Four electrons in a box, in one dimension

Four electrons (ħ = m = 1) move in the continuum between hard walls at x = ±8. They have the softened Coulomb repulsion w(r) = 1/√(r² + 0.25). E is the lowest singlet, and E′ the lowest triplet.

Bounds, including those on w, one-electron levels and Onsager's cost, are rounded outwards (lower ones down, upper ones up). Gaps come from the printed numbers.

The lowest one-electron levels are:
orbital | free wavenumber | energy | certified at least
1 | (1/16)π | 0.019 | 0.019
2 | (1/8)π | 0.077 | 0.077
3 | (3/16)π | 0.173 | 0.173
4 | (1/4)π | 0.308 | 0.308
5 | (5/16)π | 0.482 | 0.481
6 | (3/8)π | 0.694 | 0.693
Dropping w gives E ≥ 2 × 0.019 + 2 × 0.077 = 0.192, and w ≥ w(16) ≥ 0.062 for each of six pairs raises that to 0.564.

Onsager: w is positive definite, so the four electrons with countercharges 0.6, 0.6, 0.6 and 0.6 at −5.75, −2, 2 and 5.75 have energy ≥ 0, self-terms included. In place of their repulsion, v gains 0.6w(|x + 5.75|) + 0.6w(|x + 2|) + 0.6w(|x − 2|) + 0.6w(|x − 5.75|), at a cost of ½(4 + 0.6² + 0.6² + 0.6² + 0.6²)w(0) + 0.72w(3.75) + 0.36w(4) + 0.72w(7.75) + 0.36w(11.5) ≤ 5.844. The new levels give E ≥ 2 × 1.018 + 2 × 1.062 − 5.844 = −1.684, worse than dropping w.

A preliminary trial state gives E ≤ 1.88. Bazley's inequality w ≥ P[P(w + c)⁻¹P]⁻¹P − c holds for any projection P and shift c > 0. If P keeps the orbital products with energy under the cutoff 1.88 + 6c, all others stay at or above 1.88, and a finite matrix gives the bound. Projected singly, the pairs in the orbitals (1,1,2,2), even or odd under exchange, would trade means for harmonic means:
pair | number | ⟨w⟩ | 1/⟨1/(w + 0.02)⟩ − 0.02
(1,1) even | 1 | 0.547 | 0.304
(1,2) odd | 3 | 0.428 − 0.229 ≈ 0.199 | 0.165
(1,2) even | 1 | 0.428 + 0.229 ≈ 0.657 | 0.391
(2,2) even | 1 | 0.488 | 0.214
First order is about 0.192 + 0.547 + 3 × 0.199 + 0.657 + 0.488 ≈ 2.481. The cutoff 2 keeps 190 singlets and gives 1.838. The best trial state's main configurations in the first eight orbitals have these uncertified weights.
orbitals | energy | in that matrix's lowest state | in the best trial state
(1,1,2,2) | 2 × 0.019 + 2 × 0.077 = 0.192 | 0.3716 | 0.3534
(1,2,2,3) | 0.019 + 2 × 0.077 + 0.173 = 0.346 | 0.0934 | 0.0883
(1,1,2,4) | 2 × 0.019 + 0.077 + 0.308 = 0.423 | 0.0741 | 0.0711
(1,2,3,4) | 0.019 + 0.077 + 0.173 + 0.308 = 0.577 | 0.0631 | 0.0652
(1,1,3,3) | 2 × 0.019 + 2 × 0.173 = 0.384 | 0.0625 | 0.0624
(1,1,2,6) | 2 × 0.019 + 0.077 + 0.693 = 0.808 | 0.0421 | 0.0432
(1,2,2,5) | 0.019 + 2 × 0.077 + 0.481 = 0.654 | 0.0411 | 0.0402
all others | – | 0.2521 | 0.2762

Rayleigh–Ritz gives upper bounds, and gaps are relative to w's effect, 1.65.
c | cutoff | states | lower | upper | gap | time
0.02 | 2 | 190 | 1.8387 | 1.8485 | 0.59% | 0.13 s
0.2 | 3.08 | 489 | 1.8426 | 1.8470 | 0.27% | 0.29 s
0.5 | 4.88 | 1312 | 1.8446 | 1.8463 | 0.10% | 1.7 s
So 1.8446 ≤ E ≤ 1.8463. The trial state has ⟨Σw⟩ ≈ 1.34 and largest natural occupations 1.543, 1.452, 0.554, 0.380.

The same method encloses the other states.
state | bound without w | main orbitals and weight | lower | upper | minus E
lowest triplet | 0.288 | (1,1,2,3), 40% | 1.8613 | 1.8642 | [0.0150, 0.0196]
lowest quintet | 0.577 | (1,2,3,4), 82% | 1.90130 | 1.90168 | [0.05500, 0.05708]
The ratio of the quintet's excitation energy to the triplet's lies in [2.80, 3.81].

Other repulsions give:
w | E | E′ − E
0.1/√(r² + 0.25) | [0.40954, 0.41043] | [0.07577, 0.07856]
0.25/√(r² + 0.25) | [0.6973, 0.7034] | [0.0527, 0.0640]
0.5/√(r² + 0.25) | [1.1211, 1.1279] | [0.0318, 0.0446]
1.5/√(r² + 0.25) | [2.4837, 2.4853] | [0.0064, 0.0108]